A lower bound from overlapping impurity models for dibenzofuran in the Hubbard model

The molecule is C₁₂H₈O, with the SMILES c1ccc2c(c1)oc1ccccc12. Its 13 heavy atoms, numbered in that order, have one π orbital each, and the 15 bonds are 1–2–3–4–5–6, 7–8–…–13, 1–6, 4–13, 5–7 and 8–13. The Hamiltonian is H = −t Σ hᵢⱼ + Σ εᵢnᵢ + U Σ nᵢ↑nᵢ↓, where hᵢⱼ = Σσ (c†ᵢσ cⱼσ + h.c.) hops along a bond. Here t = 1 and U = 4, so energies are in units of t. The site energy εᵢ is −4 on oxygen 7, and 0 elsewhere.

We bound E₀, the lowest energy of this finite lattice model with 14 π electrons, by writing H as small impurity models plus free electrons.

Bounds are rounded outwards (lower ones down, upper ones up). Gaps and their percentages come from the printed numbers.

The Hückel levels are −4.505, −2.150, −1.891, −1.314, −1, −0.856, −0.705, 0.758, 1, 1.117, 1.317, 1.950 and 2.278, so 14 free electrons close a shell below a gap of 1.463. The best determinant found, which breaks spin symmetry with |n↑ − n↓| up to 0.76, gives −10.578 and a matrix-product state of bond dimension 320 gives E₀ ≤ −12.184. The difference, 1.606, serves as the correlation energy.

Let P be the spin-summed density matrix of free electrons at a temperature τ, with the two-electron atom 7 raised by U/2. For τ = 1, the best of seven tried for single atoms, the chemical potential is 0.10 and the occupations, each rounded from its full value, are 1.91, 1.77, 1.76, 1.61, 1.50, 1.38 (×2), 0.67, 0.58, 0.50, 0.46, 0.26 and 0.20. In P, atom i is tied to just one other orbital, its bath fᵢ ∝ Σ Pᵢⱼcⱼ over j ≠ i. Since 4n↑n↓ = 2(n − 1)² + 2(n − 1), we take from H, for each atom, the two-orbital piece 2(nᵢ − 1)² − vΣσ(c†ᵢσfᵢσ + h.c.) + a(nᵢ − 1) + b(Σσ f†ᵢσfᵢσ − 1), with fᵢ normalized. What remains has no interaction, and the lowest energies of all the parts add up to a lower bound, although the fᵢ overlap. A piece's lowest energy is taken over all electron numbers. Below, fᵢ is row i of 100P, rounded and without its smallest entries, for the first of the equivalent atoms; v, a and b are tuned; and the slack is the piece's mean in the symmetry-averaged trial state less its bound.

atoms | fᵢ ∝ | v | a | b | energy ≥ | slack
1, 10 | 41c₂ + 41c₆ − 5c₄ − 2c₇ | 0.6 | −0.31 | −0.18 | −0.5633 | 0.097
2, 11 | 41c₁ + 41c₃ − 5c₅ − 2c₁₃ | 0.67 | −0.22 | −0.09 | −0.6733 | 0.097
3, 12 | 41c₂ + 39c₄ − 5c₆ − 2c₈ − 2c₁₂ | 0.58 | −0.31 | −0.19 | −0.5326 | 0.105
4, 13 | 39c₃ + 37c₅ + 36c₁₃ − 5c₁ − 5c₇ − 2c₈ − 2c₉ − 2c₁₁ | 0.76 | −0.25 | −0.14 | −0.8205 | 0.144
5, 8 | 39c₆ + 37c₄ + 31c₇ − 6c₈ − 5c₂ − 2c₉ − 2c₁₂ − 2c₁₃ | 0.66 | −0.2 | −0.21 | −0.6561 | 0.128
6, 9 | 41c₁ + 39c₅ − 5c₃ − 4c₇ − 2c₈ − 2c₁₃ | 0.62 | −0.27 | −0.11 | −0.5949 | 0.100
7 | 31c₅ + 31c₈ − 5c₄ − 5c₁₃ − 4c₆ − 4c₉ − 2c₁ − 2c₁₀ | 0.42 | −3.09 | −0.14 | −1.2491 | 0.013

The 13 pieces add up to at least −8.9305. H's one-body matrix less theirs has eigenvalues e = −1.082, 0.079, 0.231, 0.321, 0.355, 0.357, 0.359, 0.360, 0.362, 0.463, 0.470, 0.900 and 1.015, and the remainder is Σ e(n − 1) over those orbitals, plus Σεᵢ + (U/2)(14 − 13) = −2. With 14 electrons Σ e(n − 1) is at least −2.950, so E₀ ≥ −2 − 2.95 − 8.9305 = −13.8805. The 13 pieces' slacks add up to 1.355, which is 80% of the 1.6965 between this and the upper bound. The pieces take so much hopping that the gap at the Fermi level shrinks from 1.463 to almost nothing in the remainder.

With P unrounded, τ sets how far the baths reach. A piece can also be a bond with its baths (orthogonalized to it and each other), any one-body terms and tuned shares of U. Each bound is found and verified in about 0.1 s for atoms and 0.8 s for bonds, and gaps are shares of the correlation energy.

τ | neighbours' share of Σ Pᵢⱼ², i ≠ j | E₀ ≥ from 13 atoms | gap | E₀ ≥ from 15 bonds | gap
0.1 | 86% | −14.723 | 158% | −13.512 | 83%
0.2 | 87% | −14.633 | 152% | −13.445 | 79%
0.3 | 89% | −14.427 | 140% | −13.296 | 69%
0.5 | 94% | −14.050 | 116% | −13.030 | 53%
0.7 | 97% | −13.892 | 106% | −12.859 | 42%
1 | 99% | −13.853 | 104% | −12.724 | 34%
2 | 99.8% | −13.986 | 112% | −12.928 | 46%

At τ = 1, the 21 connected triples with their baths (up to six orbitals, 42 s) give E₀ ≥ −12.444, a gap of 16%. Without baths, the bounds and gaps are −20.837 (539%) for atoms, −18.062 (366%) for bonds, −14.693 (156%) for triples and −13.343 (72%) for connected sets of four. At best, −12.444 ≤ E₀ ≤ −12.184.